Two strictly correlated electrons in a row of two model atoms

On a continuous line, the density ρ is a sum of normalized peaks, with weights 0.75 for exp(−2|x|) and 1.25 for exp(−2|x − 2|). Pairs at distance d repel with w = 1/d. V is the least mean repulsion of any plan, a joint distribution of the two positions with density ρ.

Bounds on the repulsion are rounded outwards (lower ones down, upper ones up). Gaps come from the printed numbers.

Let N(x) be the mean number to the left of x. For falling, convex w, Seidl's plan is optimal (Colombo, De Pascale and Di Marino): draw t uniformly from (0, 1), and put the electrons where N(x) = t and t + 1. It keeps the count in every interval as steady as whole numbers allow. Here the electrons' territories meet at x = 1.57.

To bound its energy, cut t into K equal slices. Since w is convex, a pair's mean repulsion in a slice is at least w at its mean distance (Jensen), and at most the chord of w there, drawn across all distances that the positions' ranges allow (w at the least, if they are unbounded). For K = 5, with the chords from unrounded positions:
t | ranges of the positions | mean positions | repulsion ≥ | ≤
0 to 0.2 | −∞ to −0.33, 1.57 to 1.85 | −0.83, 1.72 | 0.392 | 0.526
0.2 to 0.4 | −0.33 to 0.02, 1.85 to 2.03 | −0.136, 1.941 | 0.481 | 0.490
0.4 to 0.6 | 0.02 to 0.38, 2.03 to 2.23 | 0.18, 2.12 | 0.515 | 0.527
0.6 to 0.8 | 0.38 to 1.06, 2.23 to 2.58 | 0.699, 2.382 | 0.594 | 0.655
0.8 to 1 | 1.06 to 1.57, 2.58 to ∞ | 1.35, 3.08 | 0.578 | 0.998

Averaging over the slices, with the last upper bound standing for V in gap/V:
K | V ≥ | V ≤ | gap/V | time
1 | 0.501 | no bound | – | <0.01 s
2 | 0.509 | 1.276 | 148% | <0.01 s
5 | 0.5120 | 0.6392 | 25% | 0.01 s
20 | 0.5173 | 0.5305 | 2.5% | 0.04 s
100 | 0.51842 | 0.51967 | 0.24% | 0.2 s
500 | 0.518541 | 0.518685 | 0.028% | 0.7 s

The dual certificate is the Kantorovich potential u, whose slope at x is the leftward force from the other electron when one is at x. With u(−∞) = 0, uncertified and from unrounded positions:
x | ρ | N(x) | the other | u′ | u
−1.5 | 0.038 | 0.019 | 1.6 | 0.104 | 0.325
−1 | 0.10 | 0.052 | 1.7 | 0.141 | 0.385
−0.5 | 0.28 | 0.142 | 1.8 | 0.192 | 0.468
0 | 0.77 | 0.386 | 2.0 | 0.246 | 0.578
0.5 | 0.34 | 0.643 | 2.3 | 0.314 | 0.716
1 | 0.27 | 0.784 | 2.5 | 0.424 | 0.900
1.5 | 0.50 | 0.961 | 3.4 | 0.278 | 1.108
2 | 1.3 | 1.368 | 0.0 | −0.244 | 1.044
2.5 | 0.46 | 1.768 | 0.9 | −0.410 | 0.888
3 | 0.17 | 1.914 | 1.4 | −0.390 | 0.674
3.5 | 0.063 | 1.969 | 1.5 | −0.254 | 0.514
4 | 0.023 | 1.988 | 1.6 | −0.167 | 0.411

Moving the peaks, with their shapes fixed (K = 200):
centres | V ≥ | V ≤
0, 1 | 0.78688 | 0.78750
0, 1.5 | 0.62787 | 0.62841
0, 3 | 0.39164 | 0.39207
0, 4 | 0.32567 | 0.32608